Sums of squares for a spin-½ chain with XXZ, ZXX, YY and X terms

Each site n ∈ ℤ has a spin ½, with Pauli matrices Xₙ, Yₙ, Zₙ, and

H = Σₙ [−XₙXₙ₊₁Zₙ₊₂ − ZₙXₙ₊₁Xₙ₊₂ − 0.5 YₙYₙ₊₁ − 1.5 Xₙ].

Bound the ground-state energy per site, e, by writing H as a constant plus squares.

Bounds are rounded outwards (lower ones down, upper ones up), but values after ≈ are rounded to the nearest. Gaps come from the printed numbers.

Term by term, e ≥ −4. Anticommuting terms do better, with a term shared among its translates where that helps: (−X₁X₂Z₃ − 0.5Y₃Y₄ − 1.5X₃)² = 3.5 and (−(1/3)Z₁X₂X₃ − (1/3)Z₂X₃X₄ − (1/3)Z₃X₄X₅)² = 1/3, so e ≥ −√3.5 − √(1/3) ≥ −2.449.

A square A†A has a nonnegative mean, and a Pauli string's lies in [−1, 1]. Write ≃ for equality once summed over translates.
A = 4 − 3X₂ − Y₁Y₂ − 2Z₂X₃X₄ has A†A = 30 − 24X₂ − 8Y₁Y₂ − 16Z₂X₃X₄ ≃ 30 − 24X₁ − 8Y₁Y₂ − 16Z₁X₂X₃.
B = 5 − 3X₁X₂Z₃ − 3X₂X₃Z₄ − 3X₃X₄Z₅ has B†B = 52 − 30X₁X₂Z₃ − 30X₂X₃Z₄ − 30X₃X₄Z₅ ≃ 52 − 90X₁X₂Z₃.
The summand of H is then ≃ (1/16) A†A + (1/90) B†B − 883/360, so e ≥ −883/360 ≈ −2.4528. That does no better than the anticommuting sets.

Matrix-product states of bond dimension χ give e ≤ −2.247 (χ = 2), −2.2739 (χ = 4) and −2.2747 (χ = 8 to 32). From its unrounded means, the best has ⟨A†A⟩ = 1.0 and ⟨B†B⟩ = 10.4. With their weights these contribute 0.063 + 0.116 = 0.179, which up to rounding is its excess over −883/360. The best product state found has −2.0573, which puts the correlation energy at about 0.2174. Gaps to −2.2747 below are fractions of that.

A semidefinite program finds the best squares built from all strings, of limited length, in a window of sites, with leftover terms of H bounded by their size:

most factors | most sites spanned | window | strings | e ≥ | gap | time
1 | 1 | 4 | 13 | −3.545 | 584% | 0.02 s
1 | 1 | 12 | 37 | −3.543 | 583% | 0.03 s
2 | 2 | 4 | 40 | −2.410 | 62% | 0.03 s
2 | 2 | 10 | 112 | −2.331 | 26% | 0.3 s
2 | 3 | 6 | 100 | −2.289 | 6.6% | 0.2 s
3 | 3 | 4 | 112 | −2.394 | 55% | 0.1 s
3 | 3 | 6 | 208 | −2.2826 | 3.6% | 3 s
2 | 3 | 10 | 184 | −2.2809 | 2.9% | 2 s

So −2.2809 ≤ e ≤ −2.2747. The lower bound comes from the row (2, 3, 10), by a separate certificate that is not printed. The row (2, 3, 6) falls from −2.289 to −2.293 when the squares may not use Xₙ anywhere, −2.291 without XₙZₙ₊₁, −2.291 without ZₙXₙ₊₁, −2.291 without Zₙ, −2.290 without XₙYₙ₊₁, −2.290 without YₙXₙ₊₁, −2.290 without Yₙ and −2.290 without XₙXₙ₊₁. Other strings, which it uses no more than these, were not tested.

uncertified mean | best row's optimum | trial state
XₙXₙ₊₁Zₙ₊₂ | 0.471 | 0.462
ZₙXₙ₊₁Xₙ₊₂ | 0.471 | 0.462
YₙYₙ₊₁ | 0.310 | 0.298
Xₙ | 0.789 | 0.801